Three quarks of masses 2, 2 and 8 with linear forces alone

In the 3D continuum (ħ = 1), with no exchange symmetry imposed, H = p₁²/4 + p₂²/4 + p₃²/16 + Σ rᵢⱼ. Bound the lowest energy E at zero total momentum.

Final and intermediate bounds are rounded outwards (lower ones down, upper ones up), with their coefficients rounded in the safe direction. Gaps come from the printed numbers.

1. Sharing the kinetic energy. Each of these momenta is conjugate to its pair's separation, and is squared using p₁ + p₂ + p₃ = 0:
k₁₂ = p₁/2 − p₂/2, k₁₂² = p₁²/2 + p₂²/2 − p₃²/4
k₁₃ = 2p₁/3 − p₃/3, k₁₃² = 2p₁²/3 − 2p₂²/9 + p₃²/3
k₂₃ = 2p₂/3 − p₃/3, k₂₃² = −2p₁²/9 + 2p₂²/3 + p₃²/3
The kinetic energy is at least 5k₁₂²/16 + 27k₁₃²/128 + 27k₂₃²/128, term by term:
p₁²: (1/2)(5/16) + (2/3)(27/128) − (2/9)(27/128) = 1/4
p₂²: (1/2)(5/16) − (2/9)(27/128) + (2/3)(27/128) = 1/4
p₃²: −(1/4)(5/16) + (1/3)(27/128) + (1/3)(27/128) = 1/16

2. The pairs. H is at least the sum of three pair Hamiltonians, each its ak² plus its potential. If φu > 0 and Q = r(h − ε)(φu)/φ ≥ 0, then h ≥ ε, by Barta's inequality. The polynomial u is the series solution of Q = 0, cut off and rounded down.
As 5/16 ≥ 1/3.2, pair 12 is at least h/3.2, with h = −∇² + 3.2r.
ε = 4.93, φ = exp(−2.8r): Q = −ru″ − (2 − 5.6r)u′ + (5.6 − 12.77r + 3.2r²)u.
Then u = 1 + 2.8r + 3.09r² + 1.61r³ gives Q ≥ 0.05r + 0.036r² + 5.564r³ − 10.68r⁴ + 5.152r⁵ ≥ 0, as 10.68² ≤ 4·5.564·5.152.
As 27/128 ≥ 1/4.75, pairs 13 and 23 are each at least h/4.75, with h = −∇² + 4.75r.
ε = 6.42, φ = exp(−3.2r): Q = −ru″ − (2 − 6.4r)u′ + (6.4 − 16.66r + 4.75r²)u.
Then u = 1 + 3.2r + 4.05r² + 2.43r³ gives Q ≥ 0.038r² + 9.935r³ − 21.25r⁴ + 11.54r⁵ ≥ 0, as 21.25² ≤ 4·9.935·11.54.
So E ≥ 4.93/3.2 + 6.42/4.75 + 6.42/4.75 ≥ 4.243.

3. A Gaussian. Take ψ = exp(−(r₁₂² + 2r₁₃² + 2r₂₃²)/2), and read its coefficients as conductances, with Laplacian
L = [3, −1, −2; −1, 3, −2; −2, −2, 4].
With node 3 grounded, its inverse is [3, 1; 1, 3]/8.
The resistances Rᵢⱼ are 4 (12), 3 (13) and 3 (23), over 8. Each component of rᵢⱼ has the variance Rᵢⱼ/2, so ⟨r⟩ = 2√(R/π) and ⟨1/r⟩ = 2/√(πR), while ⟨pᵢ²⟩ = 3Lᵢᵢ/2. The kinetic energy is (3/4)(3/2 + 3/2 + 4/8) = 21/8, and Σ⟨r⟩ = 2(√4 + √3 + √3)/√(8π) ≤ 2.1799.

4. The upper bound. Stretching that state by t gives ⟨H⟩ ≤ 21/(8t²) + 2.1799t. At t = 1.34, E ≤ 4.383.

Result: 4.243 ≤ E ≤ 4.383. The gap is 9.6% of the trial state's kinetic energy, (21/8)/1.34² ≈ 1.46. Exact pair levels, which guided each ε, would give 4.368, and a basis of Gaussians gives 4.374 (both uncertified).

Second case. With no exchange symmetry imposed, H = p₁²/4 + p₂²/4 + p₃²/16 + Σ (rᵢⱼ − 1/(10rᵢⱼ)).

1. Sharing the kinetic energy. As in the last case.

2. The pairs.
As 5/16 ≥ 1/3.2, pair 12 is at least h/3.2, with h = −∇² − 0.32/r + 3.2r.
ε = 4.53, φ = exp(−3r): Q = −ru″ − (2 − 6r)u′ + (5.68 − 13.53r + 3.2r²)u.
Then u = 1 + 2.84r + 3.27r² + 1.88r³ gives Q ≥ 0.0212r + 0.0284r² + 9.363r³ − 14.98r⁴ + 6.016r⁵ ≥ 0, as 14.98² ≤ 4·9.363·6.016.
As 27/128 ≥ 1/4.75, pairs 13 and 23 are each at least h/4.75, with h = −∇² − 0.475/r + 4.75r.
ε = 5.73, φ = exp(−3.3r): Q = −ru″ − (2 − 6.6r)u′ + (6.125 − 16.62r + 4.75r²)u.
Then u = 1 + 3.06r + 3.71r² + 2.13r³ gives Q ≥ 0.005 + 0.0585r + 0.02855r² + 8.095r³ − 17.78r⁴ + 10.11r⁵ ≥ 0, as 17.78² ≤ 4·8.095·10.11.
So E ≥ 4.53/3.2 + 5.73/4.75 + 5.73/4.75 ≥ 3.828.

3. A Gaussian. Take ψ = exp(−(r₁₂² + 2r₁₃² + 2r₂₃²)/2), and read its coefficients as conductances, with Laplacian
L = [3, −1, −2; −1, 3, −2; −2, −2, 4].
With node 3 grounded, its inverse is [3, 1; 1, 3]/8.
The resistances Rᵢⱼ are 4 (12), 3 (13) and 3 (23), over 8. The kinetic energy is (3/4)(3/2 + 3/2 + 4/8) = 21/8, Σ⟨1/r⟩ = 2√(8/π)·(1/√4 + 1/√3 + 1/√3) ≥ 5.2810, and Σ⟨r⟩ = 2(√4 + √3 + √3)/√(8π) ≤ 2.1799.

4. The upper bound. Stretching that state by t gives ⟨H⟩ ≤ 21/(8t²) + 2.1799t − 0.5281/t. At t = 1.28, E ≤ 3.980.

Result: 3.828 ≤ E ≤ 3.980. The gap is 9.5% of the trial state's kinetic energy, (21/8)/1.28² ≈ 1.60. Exact pair levels would give 3.953, and a basis of Gaussians gives 3.961 (both uncertified).